LiH³⁺ at a bond length of 0.25: from a local energy fitted at a few configurations to a proof

An electron moves around two fixed nuclei on the z axis: A, of charge 3, at z = −0.125, and B, of charge 1, at z = 0.125. Its distances are a from A and b from B. E is the ground-state energy. In atomic units, without the constant Coulomb energy between A and B,
  H = −∇²/2 + V, with V = −3/a − 1/b.
A large variational calculation gives E ≈ −7.20074 (computed), and the continuum starts at 0. The task is to prove a lower bound without a basis set.

Use the prolate spheroidal coordinates λ = 4(a + b) and μ = 4(a − b), and let p = λ² − μ², so that λ ≥ 1, −1 ≤ μ ≤ 1 and V = 16μ/p − 32λ/p. The lowest state is unique and has no nodes, so it is a function of λ and μ. With Δ = ∇²,
  |∇λ|² = 64(λ² − 1)/p, |∇μ|² = 64(1 − μ²)/p, ∇λ·∇μ = 0, Δλ = 128λ/p, Δμ = −128μ/p.

The local energy of φ = exp(−S) is
  W = Hφ/φ = V + ΔS/2 − |∇S|²/2.
For any state ψ of this form, integration by parts gives ⟨ψ|H − W|ψ⟩ = ∫|∇ψ − ψ∇φ/φ|²/2 ≥ 0, so E ≥ inf W (Barta's inequality). Here S must be finite inside the region. It may have cusps, but no kink across a surface, which would add a delta function to W. It is easy to choose the coefficients that maximize the lowest W on a sample of configurations, but that proves nothing, since the optimum tends to push W down wherever it is not sampled. So minimize W numerically to find a counterexample, a simple configuration where W is lower, add it to the sample, and optimize again. The coefficients are rounded one at a time, optimizing the rest again. Rounding can lower W a little. The final bound is a round number just below inf W, and its gap to E comes from the printed numbers. Where W can diverge, the constraint is that its leading coefficient is not negative. Limits are for ε → 0⁺.

Take S = αλ + βμ + γ ln(4 − μ) + δλ/(3 + λ) + η ln(2 − μ), for which
  W = 32(2α − 1)λ/p + 16(1 − 4β)μ/p + 64ημ/(p(2 − μ)) − 32η(1 − μ²)/(p(2 − μ)²) + 64δλ/(p(3 + λ)) − 64δ(λ² − 1)/(p(3 + λ)²) − 64δλ²/(p(3 + λ)²) + 64δλ(λ² − 1)/(p(3 + λ)³) + 64γμ/(p(4 − μ)) − 32γ(1 − μ²)/(p(4 − μ)²) − 32(α + δ/(3 + λ) − δλ/(3 + λ)²)²(λ² − 1)/p − 32(1 − μ²)(β − η/(2 − μ) − γ/(4 − μ))²/p.
The last three terms of S were picked by scanning about 35 simple ones, with constants sized from the variational wave function. That scan already optimized S over all configurations, and proved E ≥ −7.2124 with
  S = 0.47147λ + 0.5166μ + 1.21 ln(4 − μ) − 0.122λ/(3 + λ) − 0.084 ln(2 − μ).
Here the coefficients are found again from a sample, and the known optimum's gap to E sets how finely to round, and when to stop.

Begin with a sample of typical configurations, drawn at random from the variational wave function and moved to the nearest points of a coarse grid:
  λ = 5, μ = 0 (in the midplane): W ≈ −6.4 + 12.8α − 0.08γ + 0.24δ − 0.32η − (5.54256α + 0.259808δ)² − (1.13137β − 0.282843γ − 0.565685η)²
  λ = 3, μ = 0.5 (0.31 from B): W ≈ −10.05714 + 21.94286α − 3.657143β + 0.8209913γ + 1.015873δ + 1.219048η − (5.408987α + 0.4507489δ)² − (1.656157β − 0.4731878γ − 1.104105η)²
  λ = 3, μ = 0 (in the midplane): W = −256α²/9 − 128αδ/27 − 32β²/9 + 16βγ/9 + 32βη/9 − 2γ²/9 − 8γη/9 − 16δ²/81 − 8η²/9 + 64α/3 − 2γ/9 + 80δ/81 − 8η/9 − 32/3
  λ = 7, μ = 0.5 (0.81 from B): W ≈ −4.4308 + 9.1897α − 0.65641β + 0.14736γ + 0.086646δ + 0.2188η − (5.6132α + 0.1684δ)² − (0.70165β − 0.20047γ − 0.46776η)²
  λ = 7, μ = 0 (in the midplane): W ≈ −4.57143 + 9.14286α − 0.0408163γ + 0.0862041δ − 0.163265η − (5.59883α + 0.167965δ)² − (0.808122β − 0.202031γ − 0.404061η)²
  λ = 5, μ = −0.5 (0.56 from A): W ≈ −6.78788 + 12.9293α + 1.29293β − 0.335204γ + 0.242424δ − 0.672323η − (5.57048α + 0.261116δ)² − (0.984732β − 0.218829γ − 0.393893η)²
  λ = 5, μ = −1 (on the axis, 0.50 from A): W = −32α² − 3αδ − 9δ²/128 + 40α/3 + 8β/3 − 8γ/15 + δ/4 − 8η/9 − 22/3
  λ = 2, μ = 0 (in the midplane): W ≈ −16 + 32α − 0.5γ + 2.688δ − 2η − (4.89898α + 0.587878δ)² − (2.82843β − 0.707107γ − 1.41421η)²
  λ = 7, μ = −0.5 (0.81 from A): W ≈ −4.75897 + 9.18974α + 0.65641β − 0.17018γ + 0.0866462δ − 0.341333η − (5.61317α + 0.168395δ)² − (0.701646β − 0.155921γ − 0.280659η)²
  λ = 2, μ = −1 (on the axis, 0.13 from A): W = −32α² − 7.68αδ − 0.4608δ² + 128α/3 + 64β/3 − 64γ/15 + 3.584δ − 64η/9 − 80/3
  λ = 1.4, μ = 0.5 (0.11 from B): W ≈ −21.52047 + 52.39766α − 18.71345β + 4.200979γ + 6.8541δ + 6.237817η − (4.238504α + 0.6567929δ)² − (3.746343β − 1.070384γ − 2.497562η)²
  λ = 7, μ = −1 (on the axis, 0.75 from A): W = −32α² − 1.92αδ − 0.0288δ² + 28α/3 + 4β/3 − 4γ/15 + 0.088δ − 4η/9 − 5
  λ = 2, μ = −0.5 (0.19 from A): W ≈ −19.2 + 34.13333α + 8.533333β − 2.212346γ + 2.8672δ − 4.437333η − (5.059644α + 0.6071573δ)² − (2.529822β − 0.5621827γ − 1.011929η)²
The last seven were added one at a time, because the fits to smaller samples lost too much in rounding or gave huge coefficients.

Round 1. The best coefficients for the sample are about η = −8.3, δ = −0.206, γ = 26.22, β = 2.8119 and α = 0.45522, and the lowest W in it is then −6.7761. That is above the computed E, so W must be lower somewhere else.
A counterexample is λ = 1 + ε, μ = 1 (at B), where
  εW → 32α − 32β + 32γ/3 + 6δ + 32η − 8.
With these coefficients that is −71, so W → −∞. Add it to the sample.

Round 2. The best coefficients for the sample are about η = −0.089, δ = −0.15, γ = 1.2541, β = 0.52336 and α = 0.47246, and the lowest W in it is then −7.2082.
A counterexample is λ = 1, μ = ε − 1 (at A), where
  εW → 32α + 32β − 6.4γ + 6δ − 32η/3 − 24.
With these coefficients that is −0.11, so W → −∞. Add it to the sample.

Round 3. The best coefficients for the sample are about η = −0.077, δ = −0.129, γ = 1.174, β = 0.51174 and α = 0.47167, and the lowest W in it is then −7.2084.
A counterexample is λ = 1.1, μ = 1 (on the axis, 0.013 from B), where
  W ≈ −91.42857 + 335.2381α − 304.7619β + 101.5873γ + 57.04254δ + 304.7619η − (5.656854α + 1.009552δ)².
With these coefficients that is −7.2685. Add it to the sample.

Round 4. The best coefficients for the sample are about η = −0.076, δ = −0.129, γ = 1.171, β = 0.5115 and α = 0.47168, and the lowest W in it is then −7.2087.
A counterexample is λ = 1.2, μ = −1 (on the axis, 0.025 from A), where
  W = −32α² − 1600αδ/147 − 20000δ²/21609 + 1920α/11 + 1600β/11 − 320γ/11 + 920000δ/33957 − 1600η/33 − 1360/11.
With these coefficients that is −7.2549. Add it to the sample.

Round 5. The best coefficients for the sample are about η = −0.075, δ = −0.126, γ = 1.163, β = 0.51025 and α = 0.47155, and the lowest W in it is then −7.2089.
A counterexample is λ = 1.3, μ = 1 (on the axis, 0.038 from B), where
  W ≈ −37.10145 + 120.5797α − 92.75362β + 30.91787γ + 17.14916δ + 92.75362η − (5.656854α + 0.9178238δ)².
With these coefficients that is −7.2414. Add it to the sample.

Round 6. The best coefficients for the sample are about η = −0.073, δ = −0.126, γ = 1.156, β = 0.5095 and α = 0.47157, and the lowest W in it is then −7.2092.
A counterexample is λ = 1.4, μ = 0.3 (0.14 from B), where
  W ≈ −21.39037 + 47.91444α − 10.26738β + 1.637481γ + 6.267653δ + 0.6513332η − (4.053123α + 0.6280666δ)² − (3.946162β − 1.06653γ − 2.321272η)².
With these coefficients that is −7.2249. Add it to the sample.

Round 7. The best coefficients for the sample are about η = −0.083, δ = −0.126, γ = 1.205, β = 0.5159 and α = 0.4716, and the lowest W in it is then −7.2099.
A counterexample is λ = 1.3, μ = −1 (on the axis, 0.038 from A), where
  W ≈ −83.47826 + 120.5797α + 92.75362β − 18.55072γ + 17.14916δ − 30.91787η − (5.656854α + 0.9178238δ)².
With these coefficients that is −7.2229. Add it to the sample.

Round 8. The best coefficients for the sample are about η = −0.081, δ = −0.125, γ = 1.195, β = 0.51462 and α = 0.47155, and the lowest W in it is then −7.2102.
A counterexample is λ = 1.5, μ = −1 (on the axis, 0.063 from A), where
  W ≈ −51.2 + 76.8α + 51.2β − 10.24γ + 9.27078δ − 17.0667η − (5.65685α + 0.838052δ)².
With these coefficients that is −7.2173. Add it to the sample.

Round 9. The best coefficients for the sample are about η = −0.078, δ = −0.123, γ = 1.179, β = 0.51245 and α = 0.47145, and the lowest W in it is then −7.2107.
A counterexample is λ = 1.5, μ = 1 (on the axis, 0.063 from B), where
  W ≈ −25.6 + 76.8α − 51.2β + 17.06667γ + 9.270782δ + 51.2η − (5.656854α + 0.8380525δ)².
With these coefficients that is −7.2157. Add it to the sample.

Round 10. The best coefficients for the sample are about η = −0.077, δ = −0.1225, γ = 1.175, β = 0.512 and α = 0.47143, and the lowest W in it is then −7.2109.
A counterexample is λ = 1.6, μ = 0.2 (0.18 from B), where
  W ≈ −19.0476 + 40.6349α − 5.07937β + 0.492459γ + 4.53999δ − 0.940623η − (4.45079α + 0.631019δ)² − (3.49149β − 0.918812γ − 1.93971η)².
With these coefficients that is −7.2161. Add it to the sample.

Round 11. The best coefficients for the sample are about η = −0.083, δ = −0.122, γ = 1.204, β = 0.51573 and α = 0.47142, and the lowest W in it is then −7.2114.
A counterexample is λ = 1.7, μ = 0.1 (0.20 from B), where
  W ≈ −18.33333 + 37.77778α − 2.222222β − 0.1534078γ + 3.916923δ − 1.877501η − (4.582576α + 0.6223507δ)² − (3.316625β − 0.8504166γ − 1.745592η)².
With these coefficients that is −7.2130. Add it to the sample.

Round 12. The best coefficients for the sample are about η = −0.089, δ = −0.122, γ = 1.2333, β = 0.51956 and α = 0.47144, and the lowest W in it is then −7.2118.
A counterexample is λ = 1.7, μ = 1 (on the axis, 0.088 from B), where
  W ≈ −20.317 + 57.566α − 33.862β + 11.287γ + 5.9686δ + 33.862η − (5.6569α + 0.76825δ)².
With these coefficients that is −7.2142. Add it to the sample.

Round 13. The best coefficients for the sample are about η = −0.089, δ = −0.122, γ = 1.234, β = 0.5197 and α = 0.47144, and the lowest W in it is then −7.2119.
A counterexample is λ = 1.7, μ = 0 (in the midplane), where
  W ≈ −18.82353 + 37.64706α − 0.6920415γ + 3.903369δ − 2.768166η − (4.57464α + 0.621273δ)² − (3.327561β − 0.8318903γ − 1.663781η)².
With these coefficients that is −7.2130. Add it to the sample.

Round 14. The best coefficients for the sample are about η = −0.085, δ = −0.122, γ = 1.214, β = 0.51702 and α = 0.47145, and the lowest W in it is then −7.2120.
A counterexample is λ = 1.7, μ = −1 (on the axis, 0.088 from A), where
  W ≈ −37.24868 + 57.56614α + 33.86243β − 6.772487γ + 5.968644δ − 11.28748η − (5.656854α + 0.7682464δ)².
With these coefficients that is −7.2135. Add it to the sample.

Round 15. The best coefficients for the sample are about η = −0.085, δ = −0.121, γ = 1.214, β = 0.51706 and α = 0.4714, and the lowest W in it is then −7.2122.
No configuration is much lower now. With S = 0.4714λ + 0.51706μ + 1.214 ln(4 − μ) − 0.121λ/(3 + λ) − 0.085 ln(2 − μ), the inequality W ≥ −7.2125, with its denominators cleared, was verified rigorously for all configurations by Bernstein subdivision. That proves E ≥ −7.2125, which leaves a gap of 0.012 to the computed E. This bound is worse than the −7.2124 that the scan had already proved. Without rounding, the lowest W in the sample could reach −7.2120 (computed). So no coefficients can give more than about that, and the rest of the gap needs more terms.